Temple's inequality for the Bose–Hubbard model on an open chain of three sites

The bonds ⟨ij⟩ are 1–2, 2–3. N bosons have H = −Σ t(bᵢ†bⱼ + bⱼ†bᵢ) + Σ U nᵢ(nᵢ − 1)/2. Enclose the lowest eigenvalue E₀ for
  (a) N = 3; t = 3; U = 1
  (b) N = 3; t = 1; U = 1 on site 2 and −1 elsewhere
  (c) N = 3; t = 1; U = 2

Bounds on energies and overlaps are rounded outwards (lower ones down, upper ones up). Percentages come from the rounded numbers as printed.

(a) Use the symmetric wavefunction ψ of the N positions, labelled by the sites' occupations. A hop from a site with n bosons then carries a factor n. No off-diagonal element is positive, so by Perron–Frobenius some ground state is nonnegative and has every symmetry. Up to the site permutation (1 3), the amplitudes (with their weights) are ψ₁ on 300 (2), ψ₂ on 210 (6), ψ₃ on 201 (6), ψ₄ on 120 (6), ψ₅ on 111 (6), ψ₆ on 030 (1). The weight w counts the configurations that share an amplitude, times N!/Π nᵢ!. H is symmetric for the squared norm Σ wψ², and ⟨H⟩ = Σ wψ(Hψ)/Σ wψ². On the amplitudes, H acts as
  (Hψ)₁ = 3ψ₁ − 9ψ₂
  (Hψ)₂ = −3ψ₁ + ψ₂ − 3ψ₃ − 6ψ₄
  (Hψ)₃ = −3ψ₂ + ψ₃ − 6ψ₅
  (Hψ)₄ = −6ψ₂ + ψ₄ − 6ψ₅ − 3ψ₆
  (Hψ)₅ = −6ψ₃ − 6ψ₄
  (Hψ)₆ = −18ψ₄ + 3ψ₆

Delete row and column 4. What is left maps (2, 2, 3, 3, 1) to (−12, −13, −21, −18, 3), so none of its levels is below the smallest entry-by-entry ratio of the second vector to the first (Barta). By interlacing, the second level of these equations is at least β = −7. Then ⟨(H − E₀)(H − β)⟩ ≥ 0 gives E₀ ≥ ⟨H⟩ − σ²/(β − ⟨H⟩), for a state of variance σ² with ⟨H⟩ < β (Temple), while E₀ ≤ ⟨H⟩.

ψ = (1, 2, 2, 3, 3, 4) has Hψ = (−15, −25, −22, −39, −30, −42), and
  ⟨ψ|ψ⟩ = 2 + 24 + 24 + 54 + 54 + 16 = 174
  ⟨ψ|Hψ⟩ = −30 − 300 − 264 − 702 − 540 − 168 = −2004
  ⟨Hψ|Hψ⟩ = 450 + 3750 + 2904 + 9126 + 5400 + 1764 = 23394
So ⟨H⟩ = −2004/174 = −334/29 ≤ −11.5172 and σ² = 23394/174 − (2004/174)² ≈ 1.8014. In terms of the three sums, Temple's bound is (β⟨ψ|Hψ⟩ − ⟨Hψ|Hψ⟩)/(β⟨ψ|ψ⟩ − ⟨ψ|Hψ⟩), so E₀ ≥ [−7·(−2004) − 23394]/[−7·174 + 2004] = −1561/131 ≥ −11.9161.

ψ = (6, 9, 7, 13, 10, 16) has Hψ = (−63, −108, −80, −149, −120, −186), and
  ⟨ψ|ψ⟩ = 72 + 486 + 294 + 1014 + 600 + 256 = 2722
  ⟨ψ|Hψ⟩ = −756 − 5832 − 3360 − 11622 − 7200 − 2976 = −31746
  ⟨Hψ|Hψ⟩ = 7938 + 69984 + 38400 + 133206 + 86400 + 34596 = 370524
So ⟨H⟩ = −31746/2722 ≤ −11.6627 and σ² = 370524/2722 − (31746/2722)² ≈ 0.1023. Then E₀ ≥ [−7·(−31746) − 370524]/[−7·2722 + 31746] ≥ −11.6847. This state's squared overlap with the ground state is at least (β − ⟨H⟩)/(β − E₀) (Eckart), and so by the lower bound at least 0.995.

Hence −11.6847 ≤ E₀ ≤ −11.6627, a gap of 0.19% of the trial energy's depth below the best unsymmetrized configuration (at 0). Numerically (uncertified) E₀ ≈ −11.6679, so the lower bound has 76% of the slack.

(b) Now
  (Hψ)₁ = −3ψ₁ − 3ψ₂
  (Hψ)₂ = −ψ₁ − ψ₂ − ψ₃ − 2ψ₄
  (Hψ)₃ = −ψ₂ − ψ₃ − 2ψ₅
  (Hψ)₄ = −2ψ₂ + ψ₄ − 2ψ₅ − ψ₆
  (Hψ)₅ = −2ψ₃ − 2ψ₄
  (Hψ)₆ = −6ψ₄ + 3ψ₆

Delete row and column 2. What is left maps (1, 3, 2, 3, 2) to (−3, −9, −6, −10, −6), so β = −10/3.

ψ = (4, 2, 1, 1, 1, 1) has Hψ = (−18, −9, −5, −6, −4, −3), and
  ⟨ψ|ψ⟩ = 32 + 24 + 6 + 6 + 6 + 1 = 75
  ⟨ψ|Hψ⟩ = −144 − 108 − 30 − 36 − 24 − 3 = −345
  ⟨Hψ|Hψ⟩ = 648 + 486 + 150 + 216 + 96 + 9 = 1605
So ⟨H⟩ = −345/75 = −23/5 = −4.6 and σ² = 1605/75 − (345/75)² = 0.24. Then E₀ ≥ [−(10/3)·(−345) − 1605]/[−(10/3)·75 + 345] = −91/19 ≥ −4.7895.

ψ = (14, 8, 4, 5, 4, 4) has Hψ = (−66, −36, −20, −23, −18, −18), and
  ⟨ψ|ψ⟩ = 392 + 384 + 96 + 150 + 96 + 16 = 1134
  ⟨ψ|Hψ⟩ = −1848 − 1728 − 480 − 690 − 432 − 72 = −5250
  ⟨Hψ|Hψ⟩ = 8712 + 7776 + 2400 + 3174 + 1944 + 324 = 24330
So ⟨H⟩ = −5250/1134 = −125/27 ≤ −4.6296 and σ² = 24330/1134 − (5250/1134)² ≈ 0.0216. Then E₀ ≥ [−(10/3)·(−5250) − 24330]/[−(10/3)·1134 + 5250] = −683/147 ≥ −4.6463. This state's squared overlap with the ground state is at least 0.987.

Hence −4.6463 ≤ E₀ ≤ −4.6296, a gap of 1.0% of the trial energy's depth below the best unsymmetrized configuration (at −3). Numerically E₀ ≈ −4.6343, so the lower bound has 72% of the slack.

(c) Now
  (Hψ)₁ = 6ψ₁ − 3ψ₂
  (Hψ)₂ = −ψ₁ + 2ψ₂ − ψ₃ − 2ψ₄
  (Hψ)₃ = −ψ₂ + 2ψ₃ − 2ψ₅
  (Hψ)₄ = −2ψ₂ + 2ψ₄ − 2ψ₅ − ψ₆
  (Hψ)₅ = −2ψ₃ − 2ψ₄
  (Hψ)₆ = −6ψ₄ + 6ψ₆

Delete row and column 5. What is left maps (1, 2, 1, 2, 2) to (0, −2, 0, −2, 0), so β = −1.

ψ = (1, 2, 2, 3, 4, 2) has Hψ = (0, −5, −6, −8, −10, −6), and
  ⟨ψ|ψ⟩ = 2 + 24 + 24 + 54 + 96 + 4 = 204
  ⟨ψ|Hψ⟩ = −60 − 72 − 144 − 240 − 12 = −528
  ⟨Hψ|Hψ⟩ = 150 + 216 + 384 + 600 + 36 = 1386
So ⟨H⟩ = −528/204 = −44/17 ≤ −2.5882 and σ² = 1386/204 − (528/204)² ≈ 0.0952. Then E₀ ≥ [528 − 1386]/[−204 + 528] = −143/54 ≥ −2.6482.

ψ = (2, 6, 7, 10, 13, 7) has Hψ = (−6, −17, −18, −25, −34, −18), and
  ⟨ψ|ψ⟩ = 8 + 216 + 294 + 600 + 1014 + 49 = 2181
  ⟨ψ|Hψ⟩ = −24 − 612 − 756 − 1500 − 2652 − 126 = −5670
  ⟨Hψ|Hψ⟩ = 72 + 1734 + 1944 + 3750 + 6936 + 324 = 14760
So ⟨H⟩ = −5670/2181 = −1890/727 ≤ −2.5997 and σ² = 14760/2181 − (5670/2181)² ≈ 0.0090. Then E₀ ≥ [5670 − 14760]/[−2181 + 5670] = −3030/1163 ≥ −2.6054. This state's squared overlap with the ground state is at least 0.996.

Hence −2.6054 ≤ E₀ ≤ −2.5997, a gap of 0.22% of the trial energy's depth below the best unsymmetrized configuration (at 0). Numerically E₀ ≈ −2.60133, so the lower bound has 71% of the slack.